Four electrons on a ring with two barriers

Four electrons (ħ = m = 1) move in the continuum on a ring of circumference 4, with −2 ≤ x ≤ 2, in the potential v(x) = 0.5χ[−1.25, −0.75] + χ[0.5, 1.5], where χ is 1 on its interval and 0 elsewhere. They have the softened Coulomb repulsion w(r) = 2/√(r² + 1) along the chord r = (4/π)|sin(πΔx/4)|. E is the lowest singlet without flux. What does a flux Φ of half a quantum do?

Bounds, including those on w and one-electron levels, are rounded outwards (lower ones down, upper ones up). Tabulated gaps come from the printed numbers.

The lowest one-electron levels are:
Φ | orbital | free wavenumber | energy to first order in v | certified at least
0 | 1 | 0 | 0 + 0.313 | 0.260
0 | 2, 3 | ±(1/2)π | 1.234 + 0.313 ± 0.215 | 1.322, 1.775
0 | 4, 5 | ±π | 4.935 + 0.313 ± 0.040 | 5.198, 5.313
½ | 1, 2 | ±(1/4)π | 0.308 + 0.313 ± 0.164 | 0.450, 0.718
½ | 3, 4 | ±(3/4)π | 2.776 + 0.313 ± 0.026 | 3.053, 3.160
Dropping w gives E ≥ 2 × 0.260 + 2 × 1.322 = 3.164, and w ≥ w(4/π) ≥ 1.235 for each of six pairs raises that to 10.574.

A preliminary trial state gives E ≤ 12.1. Bazley's inequality w ≥ P[P(w + c)⁻¹P]⁻¹P − c holds for any projection P and shift c > 0. If P keeps the orbital products with energy under the cutoff 12.1 + 6c, all others stay at or above 12.1, and a finite matrix gives the bound. Projected singly, the pairs in the orbitals (1,1,2,2), even or odd under exchange, would trade means for harmonic means:
pair | number | ⟨w⟩ | 1/⟨1/(w + 0.5)⟩ − 0.5
(1,1) even | 1 | 1.564 | 1.530
(1,2) odd | 3 | 1.554 − 0.196 ≈ 1.358 | 1.347
(1,2) even | 1 | 1.554 + 0.196 ≈ 1.750 | 1.728
(2,2) even | 1 | 1.567 | 1.525
First order is about 3.164 + 1.564 + 3 × 1.358 + 1.750 + 1.567 ≈ 12.119. The cutoff 15.1 keeps 53 singlets and gives 12.090. The best trial state's main configurations in the first eight orbitals have these uncertified weights.
orbitals | energy | in that matrix's lowest state | in the best trial state
(1,1,2,2) | 2 × 0.260 + 2 × 1.322 = 3.164 | 0.9916 | 0.9916
(1,2,2,3) | 0.260 + 2 × 1.322 + 1.775 = 4.679 | 0.0038 | 0.0038
(2,2,3,3) | 2 × 1.322 + 2 × 1.775 = 6.194 | 0.0020 | 0.0020
(1,2,3,4) | 0.260 + 1.322 + 1.775 + 5.198 = 8.555 | 0.0013 | 0.0013
(1,2,2,5) | 0.260 + 2 × 1.322 + 5.313 = 8.217 | 0.0003 | 0.0003
(1,1,2,4) | 2 × 0.260 + 1.322 + 5.198 = 7.040 | 0.0003 | 0.0003
(1,1,3,3) | 2 × 0.260 + 2 × 1.775 = 4.070 | 0.0003 | 0.0003
all others | – | 0.0004 | 0.0004

Rayleigh–Ritz gives upper bounds, and gaps are relative to w's effect, 8.93.
c | cutoff | states | lower | upper | gap | time
0.5 | 15.1 | 53 | 12.0906 | 12.0924 | 0.020% | 40 ms
2 | 24.1 | 141 | 12.09202 | 12.09213 | 0.0012% | 70 ms
5 | 42.1 | 440 | 12.092084 | 12.092120 | 0.00040% | 0.17 s
10 | 72.1 | 1344 | 12.092086 | 12.092120 | 0.00038% | 1.3 s
At the fixed cutoff 42.1, c = 0.25 gives 12.092081, c = 2.5 gives 12.092084, c = 5 gives 12.092084 and c = 5.5 gives only the omitted states' 42.1 − 6 × 5.5 = 9.1. Altogether 12.092086 ≤ E ≤ 12.092120. Even without w, the enclosures of the orbital energies would leave a gap of 3.2×10⁻⁵.

The same method encloses the other states.
state | bound without w | main orbitals and weight | lower | upper | minus E
lowest triplet at Φ = 0 | 3.617 | (1,1,2,3), over 99% | 12.504338 | 12.504377 | [0.412218, 0.412291]
lowest quintet at Φ = 0 | 8.555 | (1,2,3,4), over 99% | 17.223950 | 17.223999 | [5.131830, 5.131913]
lowest singlet at Φ = ½ | 2.336 | (1,1,2,2), over 99% | 11.249997 | 11.250036 | [−0.842123, −0.842050]
lowest triplet at Φ = ½ | 4.671 | (1,1,2,3), 99% | 13.579526 | 13.579569 | [1.487406, 1.487483]
lowest quintet at Φ = ½ | 7.381 | (1,2,3,4), over 99% | 16.050991 | 16.051032 | [3.958871, 3.958946]
The flux lowers the ground state by between 0.842050 and 0.842123. The ground state is a singlet at both fluxes.

Other repulsions give:
w | ground state at Φ = 0 | at Φ = ½ | shift
0.2/√(r² + 1) | singlet [4.06150, 4.06154] | singlet [3.23041, 3.23046] | [−0.83113, −0.83104]
0.5/√(r² + 1) | singlet [5.40299, 5.40303] | singlet [4.56950, 4.56954] | [−0.83353, −0.83345]
1/√(r² + 1) | singlet [7.63587, 7.63592] | singlet [6.79896, 6.79901] | [−0.83696, −0.83686]
3/√(r² + 1) | singlet [16.53763, 16.53768] | singlet [15.69181, 15.69186] | [−0.84587, −0.84577]